A characteristic polynomial for hard-core bosons on a trigonal bipyramid

The bonds ⟨ij⟩ are 1–2, 1–3, 1–4, 1–5, 2–3, 2–4, 2–5, 3–4, 3–5. N bosons, at most one to a site, have H = Σ [V nᵢnⱼ − t(bᵢ†bⱼ + bⱼ†bᵢ)]. Enclose the lowest eigenvalue E₀ for
  (a) N = 2; t = 3 on 1–2, 1–3, 2–3 and 1 elsewhere; V = −2 on 1–2, 1–3, 2–3 and 3 elsewhere
  (b) N = 2; t = 1; V = 8
  (c) N = 2; t = 3 on 1–2, 1–3, 2–3 and 2 elsewhere; V = −2 on 1–2, 1–3, 2–3 and −4 elsewhere
  (d) N = 2; t = 1; V = 3 on 1–2, 1–3, 2–3 and 1 elsewhere

Bounds are rounded outwards (lower ones down, upper ones up). Percentages come from the rounded numbers as printed.

(a) No off-diagonal element is positive, so by Perron–Frobenius some ground state is nonnegative and has every symmetry. Up to the site permutations (1 2 3), (1 2) and (4 5), the amplitudes (with their weights) are ψ₁ on 11000 (3), ψ₂ on 10010 (6), ψ₃ on 00011 (1). The weight w counts the configurations that share an amplitude. H is symmetric for the squared norm Σ wψ², and ⟨H⟩ = Σ wψ(Hψ)/Σ wψ². On the amplitudes, H acts as
  (Hψ)₁ = −8ψ₁ − 4ψ₂
  (Hψ)₂ = −2ψ₁ − 3ψ₂ − ψ₃
  (Hψ)₃ = −6ψ₂
The sums of the principal minors, size by size, are −8 − 3 = −11; 16 − 6 = 10; 48. So q(x) = det(x − H) = x³ + 11x² + 10x − 48.

Expand about a whole number just below the spectrum: q(−10 + u) = u³ − 19u² + 90u − 48. The roots u are real because H is Hermitian, and positive because the signs alternate. With cₖ the coefficient of uᵏ, Σ 1/u = −c₁/c₀ and Σ 1/u² = (c₁² − 2c₀c₂)/c₀², and each sum exceeds the term of the lowest root. Σ 1/u = 15/8 gives E₀ ≥ −9.4667 (Newton's step), and Σ 1/u² = (90² − 2·48·19)/48² gives E₀ ≥ −10 + 48/√6276 ≥ −9.3942. The quotient of the sums is a weighted mean of the roots, so E₀ ≤ −10 + 90·48/6276 ≤ −9.3116. The trial state ψ = (6, 2, 1) has Hψ = (−56, −19, −12) and ⟨H⟩ = (−1008 − 228 − 12)/(108 + 24 + 1) = −1248/133 ≤ −9.3834.

Hence −9.3942 ≤ E₀ ≤ −9.3834, a gap of 0.15% of the trial energy's depth below the best unsymmetrized configuration (at −2). Numerically (uncertified) E₀ ≈ −9.3908, so the upper bound has 69% of the slack.

(b) Now
  (Hψ)₁ = 6ψ₁ − 4ψ₂
  (Hψ)₂ = −2ψ₁ + 6ψ₂ − ψ₃
  (Hψ)₃ = −6ψ₂
The minors add to 6 + 6 = 12; 28 − 6 = 22; −36. So q(x) = x³ − 12x² + 22x + 36.

Now q(−2 + u) = u³ − 18u² + 82u − 64. Σ 1/u = 41/32 gives E₀ ≥ −1.2196, and Σ 1/u² = (82² − 2·64·18)/64² gives E₀ ≥ −2 + 64/√4420 ≥ −1.0374. Their quotient gives E₀ ≤ −2 + 82·64/4420 ≤ −0.8126. The trial state ψ = (1, 2, 12) has Hψ = (−2, −2, −12) and ⟨H⟩ = (−6 − 24 − 144)/(3 + 24 + 144) = −58/57 ≤ −1.0175.

Hence −1.0374 ≤ E₀ ≤ −1.0175, a gap of 2.0% of the trial energy's depth below the best unsymmetrized configuration (at 0). Numerically E₀ ≈ −1.0203, so the lower bound has 86% of the slack.

(c) Now
  (Hψ)₁ = −8ψ₁ − 8ψ₂
  (Hψ)₂ = −4ψ₁ − 10ψ₂ − 2ψ₃
  (Hψ)₃ = −12ψ₂
The minors add to −8 − 10 = −18; 48 − 24 = 24; 192. So q(x) = x³ + 18x² + 24x − 192.

Now q(−16 + u) = u³ − 30u² + 216u − 64. Σ 1/u = 27/8 gives E₀ ≥ −15.7038, and Σ 1/u² = (216² − 2·64·30)/64² gives E₀ ≥ −16 + 64/√42816 ≥ −15.6908. Their quotient gives E₀ ≤ −16 + 216·64/42816 ≤ −15.6771. The trial state ψ = (4, 4, 3) has Hψ = (−64, −62, −48) and ⟨H⟩ = (−768 − 1488 − 144)/(48 + 96 + 9) = −800/51 ≤ −15.6862.

Hence −15.6908 ≤ E₀ ≤ −15.6862, a gap of 0.039% of the trial energy's depth below the best unsymmetrized configuration (at −4). Numerically E₀ ≈ −15.69054, so the upper bound has 94% of the slack.

(d) Now
  (Hψ)₁ = ψ₁ − 4ψ₂
  (Hψ)₂ = −2ψ₁ − ψ₂ − ψ₃
  (Hψ)₃ = −6ψ₂
The minors add to 1 − 1 = 0; −9 − 6 = −15; −6. So q(x) = x³ − 15x + 6.

Now q(−5 + u) = u³ − 15u² + 60u − 44. Σ 1/u = 15/11 gives E₀ ≥ −4.2667, and Σ 1/u² = (60² − 2·44·15)/44² gives E₀ ≥ −5 + 44/√2280 ≥ −4.0786. Their quotient gives E₀ ≤ −5 + 60·44/2280 ≤ −3.8421. The trial state ψ = (3, 4, 6) has Hψ = (−13, −16, −24) and ⟨H⟩ = (−117 − 384 − 144)/(27 + 96 + 36) = −215/53 ≤ −4.0566.

Hence −4.0786 ≤ E₀ ≤ −4.0566, a gap of 0.54% of the trial energy's depth below the best unsymmetrized configuration (at 0). Numerically E₀ ≈ −4.0593, so the lower bound has 88% of the slack.